Quantum Max Cut on a graph with 14 vertices and 24 edges

On 14 qubits, hᵢⱼ = (1 − SWAPᵢⱼ)/2 projects on a singlet. Bound the top eigenvalue λ of Σ hᵢⱼ over the 24 edges 1–2, 1–5, 1–14, 2–3, 2–9, 2–12, 3–4, 3–7, 4–5, 4–11, 5–6, 5–10, 6–7, 6–13, 7–8, 8–9, 8–14, 9–10, 10–11, 10–12, 11–12, 11–14, 12–13, 13–14.

Bounds are rounded outwards (lower ones down, upper ones up). Percentages come from the printed bounds, and the share of λ that the matching achieves is rounded down.

Any state's score bounds λ from below. A maximum cut, {1,4,6,7,9,10,12,14} | {2,3,5,8,11,13}, misses 1–14, 2–3, 6–7, 9–10, 10–12, and scores 19/2 as a product state. Singlets on the matching 1–5, 2–12, 3–7, 4–11, 6–13, 8–14, 9–10 leave 1/4 on the other edges, and score 7 + 17/4 = 11.25.

From above, a star of d edges has Σh ≤ (d+1)/2, so the positive parts of 2⟨h⟩ − 1 form a fractional matching. Its dual, yᵢ + yⱼ ≥ 1 with y = 1/2 on every vertex, gives λ ≤ (24 + 7)/2 = 15.5.

Squares of Hermitian operators are nonnegative, and expand by h² = h and {hᵢⱼ, hᵢₖ} = (hᵢⱼ + hᵢₖ − hⱼₖ)/2. Images are under the 3 symmetries generated by (2 5 14)(3 6 8)(4 13 9)(10 11 12).
  (9 − 4(h₁,₂ + h₂,₃ + h₂,₁₂) − 2h₂,₉)² = 81 − 36(h₁,₂ + h₂,₃ + h₂,₁₂) − 20h₂,₉ − 8(h₁,₃ + h₁,₁₂ + h₃,₁₂) − 4(h₁,₉ + h₃,₉ + h₉,₁₂), weight 1, 3 images
  (2 − (h₃,₇ + h₆,₇ + h₇,₈))² = 4 − 2(h₃,₇ + h₆,₇ + h₇,₈) − 0.5(h₃,₆ + h₃,₈ + h₆,₈), weight 18
  (2 − (h₂,₉ + h₈,₉ + h₉,₁₀))² = 4 − 2(h₂,₉ + h₈,₉ + h₉,₁₀) − 0.5(h₂,₈ + h₂,₁₀ + h₈,₁₀), weight 2, 3 images
  (5 − h₂,₉ − 3(h₈,₉ + h₉,₁₀))² = 25 − 6h₂,₉ − 15(h₈,₉ + h₉,₁₀) − 1.5(h₂,₈ + h₂,₁₀) − 4.5h₈,₁₀, weight 2, 3 images
  (3 − 2(h₁₀,₁₁ + h₁₀,₁₂ + h₁₁,₁₂))² = 9 − 6(h₁₀,₁₁ + h₁₀,₁₂ + h₁₁,₁₂), weight 6
The weighted sum is ≥ 0, with constant 3×81 + 18×4 + 3×2×4 + 3×2×25 + 6×9 = 543. Dropping non-edges, each coefficient of −h should reach 36:
  1–2, 1–5, 1–14: 36
  2–3, 5–6, 8–14: 36
  2–9, 4–5, 13–14: 20 + 2×2 + 2×6 = 36
  2–12, 5–10, 11–14: 36
  3–4, 6–13, 8–9: 2×2 + 2×15 = 34, short by 2 each
  3–7, 6–7, 7–8: 18×2 = 36
  4–11, 9–10, 12–13: 2×2 + 2×15 = 34, short by 2 each
  10–11, 10–12, 11–12: 6×6 = 36
Since h ≤ 1, λ ≤ (543 + 12)/36 < 15.4167.

Diagonalization certifies 13.2597 ≤ λ ≤ 13.2598. Measured from the lower end, the stars are 17% off and these squares 16%. At level k of a hierarchy, a semidefinite program finds the best sum of squares of degree-k polynomials in Paulis or swaps:
  Pauli level 1 (31 moments): λ ≤ 18.9625, 43% off
  swap level 1 (1032 moments, 0.8 s): λ ≤ 14.0765, 6.2% off
  Pauli level 2 (1032 moments, 2 s): λ ≤ 13.6522, 3.0% off

Uncertified ⟨h⟩ at swap level 1 (in brackets, the top eigenstate), for one edge of each symmetry class: 0.61 (0.58) on 1–2, 0.59 (0.67) on 2–3, 0.52 (0.42) on 2–9, 0.55 (0.45) on 2–12, 0.65 (0.51) on 3–4, 0.62 (0.59) on 3–7, 0.68 (0.80) on 4–11, 0.48 (0.41) on 10–11. The relaxation puts 24.014 on the 78 pairs within {2…14}, where a total spin ≥ 1/2 allows (13 − 1)(13 + 3)/8 = 24. That constraint alone gains almost nothing.

By the printed squares alone, the matching achieves 11.25/15.4167 ≥ 72.9% of λ.